Relaxation rate of a kinetically constrained spin chain

In equilibrium the sites of an infinite chain independently hold 0 or 1, with probabilities 1/4 and 3/4. Site i is redrawn at rate 1 in the surroundings 0·1, 1·0 and at rate 2 in the surroundings 1·1 (the dot is site i), and is frozen otherwise. Bound the generator's gap Δ.

All bounds are rounded outwards (lower ones down, upper ones up). The percentage width comes from the printed bounds.

Minus the generator is H = Σhᵢ, where hᵢ = g(1 − average over site i), and the rate g depends on the context, which is written with a dot for that site. A site with 1 on its right is always mobile, so that string can spread to free any site, and only constants are invariant.

On 2 free sites (in parentheses) between fixed ones, the nonzero blocks of H are
0(00,01,10,11)1 (and 1 more with this spectrum): [[3,−3,0,0], [−1,4,0,−3], [0,0,6,−6], [0,−1,−2,3]]/4, characteristic polynomial x(16x³ − 64x² + 75x − 24), eigenvalues 0, 0.523, 1.35, 2.13
0(01,10,11)0: [[3,0,−3], [0,3,−3], [−1,−1,2]]/4, eigenvalues 0, 3/4, 5/4
1(00,01,10,11)1: [[6,−3,−3,0], [−1,7,0,−6], [−1,0,7,−6], [0,−2,−2,4]]/4, characteristic polynomial x(4x − 7)(4x² − 17x + 16), eigenvalues 0, (17 − √33)/8, 7/4, (17 + √33)/8

On 3 free sites, the slowest blocks of H are
0(000,001,010,011,100,101,110,111)1 (and 1 more with this spectrum): [[3,−3,0,0,0,0,0,0], [−1,4,0,−3,0,0,0,0], [0,0,9,−6,0,0,−3,0], [0,−1,−2,6,0,0,0,−3], [0,0,0,0,6,−3,−3,0], [0,0,0,0,−1,7,0,−6], [0,0,−1,0,−1,0,8,−6], [0,0,0,−1,0,−2,−2,5]]/4, characteristic polynomial x(2x − 3)(128x⁶ − 1344x⁵ + 5504x⁴ − 11136x³ + 11570x² − 5715x + 1002), eigenvalues 0, 0.372, 0.917, 1.41, 3/2, …
0(001,010,011,100,101,110,111)0: [[3,0,−3,0,0,0,0], [0,6,−3,0,0,−3,0], [−1,−1,5,0,0,0,−3], [0,0,0,3,0,−3,0], [0,0,0,0,6,0,−6], [0,−1,0,−1,0,5,−3], [0,0,−1,0,−2,−1,4]]/4, characteristic polynomial x(2x − 1)(2x − 3)(8x² − 20x + 9)(8x² − 28x + 21), eigenvalues 0, 1/2, (5 − √7)/4, (7 − √7)/4, 3/2, …

A short certificate, checked exactly, is M = 0.5{h₁,h₂} + 0.5{h₂,h₃} + {h₁,h₃} + ΣᵢΣ_P aᵢ(P) g(P) Pᵢ ≥ 0, where h = Σg(P) P, with one projector P for each context:
context | g | a₁, a₂, a₃ | g − Σa
0·1, 1·0 | 1 | 0.2, 0.45, 0.23 | 0.12
1·1 | 2 | 0.4, 1.05, 0.43 | 0.12
The anticommutators have total weight 1 at each distance up to 2, as in H², and farther terms commute and have products ≥ 0. So the translates of M add up to at most H² − 0.12H, and Δ ≥ 0.12.

Upper bounds. A test function Σₓe^(ikx)uₓ gives Δ ≤ f/S, its Dirichlet form over its variance, per site. Below, [w] is 1 where the string w occurs and 0 elsewhere. For u = [000000] at k = 0, f sums probability × rate × |change|² over one direction of each move that contributes: 00000(1→0)1 9/16384 × 1/4 × 1; 1(1→0)00000 9/16384 × 1/4 × 1. S is the Fourier sum of the covariances at all distances, and both come from unrounded values. The best few distinct bounds from each length of string, with k the best multiple of π/2 or π/3 for each u:
u | mean | covariance at distance 0, 1, … | k | S | f | Δ ≤
[0] | 1/4 | 3/16 | 0 | 3/16 | 9/32 | 3/2
[00] | 1/16 | 15/256, 3/256 | 0 | 21/256 | 9/128 | 6/7
[01] | 3/16 | 39/256, −9/256 | π | 57/256 | 45/128 | 30/19
[000] | 1/64 | 63/4096, 15/4096, 3/4096 | 0 | 99/4096 | 9/512 | 8/11
[001] | 3/64 | 183/4096, −9/4096, −9/4096 | π/3 | 183/4096 | 63/1024 | 84/61
[0000] | 1/256 | 255/65536, 63/65536, 15/65536, 3/65536 | 0 | 417/65536 | 9/2048 | 96/139
[00000] | 1/1024 | 0.000976, 0.000243, 0.0000601, 0.0000143, … | 0 | 1695/1048576 | 9/8192 | 384/565
[000000] | 1/4096 | 0.000244, 0.0000610, 0.0000152, 3.76×10⁻⁶, … | 0 | 6813/16777216 | 9/32768 | 512/757
Optimizing u on 2, 3, 7, 9 sites (2, 4, 64, 256 parameters, 0.6 s) gives Δ ≤ 0.849, 0.641, 0.446, 0.420 at k = 0.

Lower bounds. Let εₘ be the least nonzero level of m consecutive terms with the worst fixed boundary. Terms more than 1 apart commute, so their products are ≥ 0, and ‖h‖ ≤ 2. Squaring the block and adding its translates, as Knabe did, then gives Δ ≥ (mεₘ − 2)/(m − 1), which no length below makes positive. Gosset and Mozgunov's weights j(m + 1 − j) on the terms give (75/77)(ε₈ − 2/15) at m = 8. More flexibly, a semidefinite program makes Σᵢⱼhᵢhⱼ/(m − |i − j|) − γΣhᵢ/m + Y⊗1 − 1⊗Y ≥ 0 on the block, where Y acts on the excited states of m − 1 terms, within each class of strings that they connect. Over all translates Y cancels and only distant products are missing, so H² ≥ γH and Δ ≥ γ.
m | largest matrix | εₘ ≥ | that boundary | Gosset–Mozgunov | unknowns in Y | γ | seconds
2 | 4 | 0.5226 | 0…1 | none | 3 | 0.00844 | 0.02
3 | 8 | 0.3720 | 0…1 | none | 21 | 0.166 | 0.03
4 | 16 | 0.3047 | 0…1 | none | 105 | 0.179 | 0.05
5 | 32 | 0.2684 | 0…1 | none | 465 | 0.181 | 0.2
6 | 64 | 0.2463 | 0…1 | 0.0332 | 1953 | 0.182 | 3
7 | 128 | 0.2319 | 0…1 | 0.0652 | 8001 | 0.182 | 94
8 | 256 | 0.2219 | 0…1 | 0.0862 | – | not run | 0.1

What mattered at m = 6. Each version of that inequality is limited by a worst block state (uncertified), whose products at distance 0, 1, … add up to about the best γ, in units of its energy. With Y = 0 it has 6, 18, 26, 26, 18, 6% of its energy on successive terms (averaged over degenerate states), whereas Y forces equal shares.
version | % of its energy in the leading contexts | products by distance | γ
Y = 0 | 0·1: 49, 1·0: 49, 1·1: 2 | 1.0169, −0.9502, 0.0318, 0.0009, 0.0001, ≈0 | 0.0994
no products beyond distance 1 | 0·1: 48, 1·0: 48, 1·1: 4 | 1.043, −0.910 | 0.132
full | 0·1: 49, 1·0: 49, 1·1: 2 | 1.016, −0.861, 0.026, 0.001, ≈0, ≈0 | 0.182

So 0.182 ≤ Δ ≤ 0.420, a width of 57% of the upper bound.